Young-diagram inequalities for the SU(4) comb with two-site teeth

For each n ∈ ℤ, the sites aₙ, bₙ and cₙ have four states (colours), P swaps two sites, and

H = Σₙ [4 P(aₙ, aₙ₊₁) + 3 P(aₙ, bₙ) + 6 P(bₙ, cₙ)].

Bound the ground-state energy per cell, e, in exact rationals.

Bounds and percentage ranges are rounded outwards (lower ends down, upper ends up), but values after ≈ are rounded to the nearest. The gap and percentages come from the printed bounds.

Averaged over n, let x = ⟨P(aₙ, aₙ₊₁)⟩, y = ⟨P(aₙ, bₙ)⟩ and z = ⟨P(bₙ, cₙ)⟩, so that e = 4x + 3y + 6z. A block here is two groups of sites, with one coupling inside each and one between them. The sum P(A) of all swaps in a group equals Σ(column − row) over the boxes of its Young diagram, which has at most four rows and is written by row lengths. The swaps across are P(A; B) = P(A ∪ B) − P(A) − P(B), and α⊗β → γ gives the diagrams of A, B and A ∪ B. A block's lowest level, averaged over its images under the lattice's symmetries, is a linear inequality on the means, and a linear program combines these.

Single bonds give x ≥ −1, y ≥ −1 and z ≥ −1, so e ≥ −4 − 3 − 6 = −13. Such blocks of three, four, five or six gain nothing in x, y and z alone.

Bring in the uncoupled p = ⟨P(aₙ, cₙ)⟩, which must cancel in the end:
- P(a₁, b₂, c₂, a₃; a₂) is least for [211]⊗[1] → [2111], at −5 + 2 = −3, so 2x + y + p ≥ −3.
- 2P(a₁, c₁; b₁) − P(a₁, c₁) is least for [11]⊗[1] → [111], at 2(−3 + 1) − (−1) = −3, tied with [2]⊗[1] → [21], so 2y + 2z − p ≥ −3.
Then e = 2x + (2x + y + p) + (2y + 2z − p) + 4z ≥ −2 − 3 − 3 − 4 = −12. An optimal point is x = −1, y = −2/3, z = −1, p = −1/3.

Bring in the uncoupled q = ⟨P(aₙ, bₙ₊₁) + P(bₙ, aₙ₊₁)⟩/2 and r = ⟨P(aₙ, aₙ₊₂)⟩, which must cancel in the end:
- P(a₁, b₁, b₂, c₂, a₃; a₂) is least for [221]⊗[1] → [2211], at −5 + 2 = −3, tied with [311]⊗[1] → [3111], so 2x + y + p + q ≥ −3.
- P(b₁, c₁, a₂, b₂, a₃; a₁) is least for [221]⊗[1] → [2211], at −5 + 2 = −3, tied with [311]⊗[1] → [3111], so x + y + p + q + r ≥ −3.
- 3P(a₁, b₂, a₃; a₂) − P(a₁, b₂, a₃) is least for [111]⊗[1] → [1111], at 3(−6 + 3) − (−3) = −6, tied with [21]⊗[1] → [211] and [3]⊗[1] → [31], so 6x + 3y − 2q − r ≥ −6.
Then e = x + (1/3)(2x + y + p + q) + (1/3)(x + y + p + q + r) + (1/3)(6x + 3y − 2q − r) + (2/3)(2y + 2z − p) + (14/3)z ≥ −1 − 1 − 1 − 2 − 2 − 14/3 = −35/3 ≈ −11.6667. An optimal point is x = −1, y = −5/9, z = −1, p = −1/9, q = −1/3, r = −1.

All two-group blocks of up to six among seven consecutive sites (ordered a₁, b₁, c₁, a₂, …), with 15 unknowns, give e ≥ −501/43 ≈ −11.6512 from 10 inequalities, a separate certificate that is not printed. The uncoupled p, q and r were picked with hindsight, by trying subsets of the means in this program's certificate.

From above, take products of antisymmetrized blocks. A swap is −1 inside one, and between blocks its mean is the chance of equal colours. Periods of 1, 2, 3 and 4 cells were searched.
- Single sites, repeated every two cells: give colour 1 to a₁, c₁, b₂ and colour 2 to b₁, a₂, c₂. Then x = 0, y = 0 and z = 0, so e ≤ 0.
- Pairs, repeated every four cells: antisymmetrize a₁a₂ in colours {1, 2}, b₁c₁ in colours {3, 4}, b₂c₂ in colours {3, 4}, a₃a₄ in colours {3, 4}, b₃c₃ in colours {1, 2} and b₄c₄ in colours {1, 2}. Then x = (−2×1 + 2×0)/4 = −1/2, y = 0 and z = −1, so e ≤ −8.
- Up to four sites, repeated every two cells: antisymmetrize a₁b₁c₁a₂ in a singlet and b₂c₂ in colours {1, 2}. Then x = (−1 + 1/4)/2 = −3/8, y = (−1 + 1/4)/2 = −3/8 and z = −1, so e ≤ −69/8 = −8.625.

Numerically, weighted clusters of 8 sites certify e ≥ −10.898 (1 s for the best cluster tried), and a matrix-product state of bond dimension 32 certifies e ≤ −10.099 (7 s). The gap between the rational bounds −501/43 (from all two-group blocks) and −69/8 is 3.03, about 23% of the best upper bound's depth below the infinite-temperature energy of 3.25. By the numerical bounds, the rational lower bound's own error is 24 to 52% of that gap.

The matrix-product state has x = −0.501, y = −0.723, z = −0.988, p = −0.602, q = 0.043 and r = 0.217 (uncertified).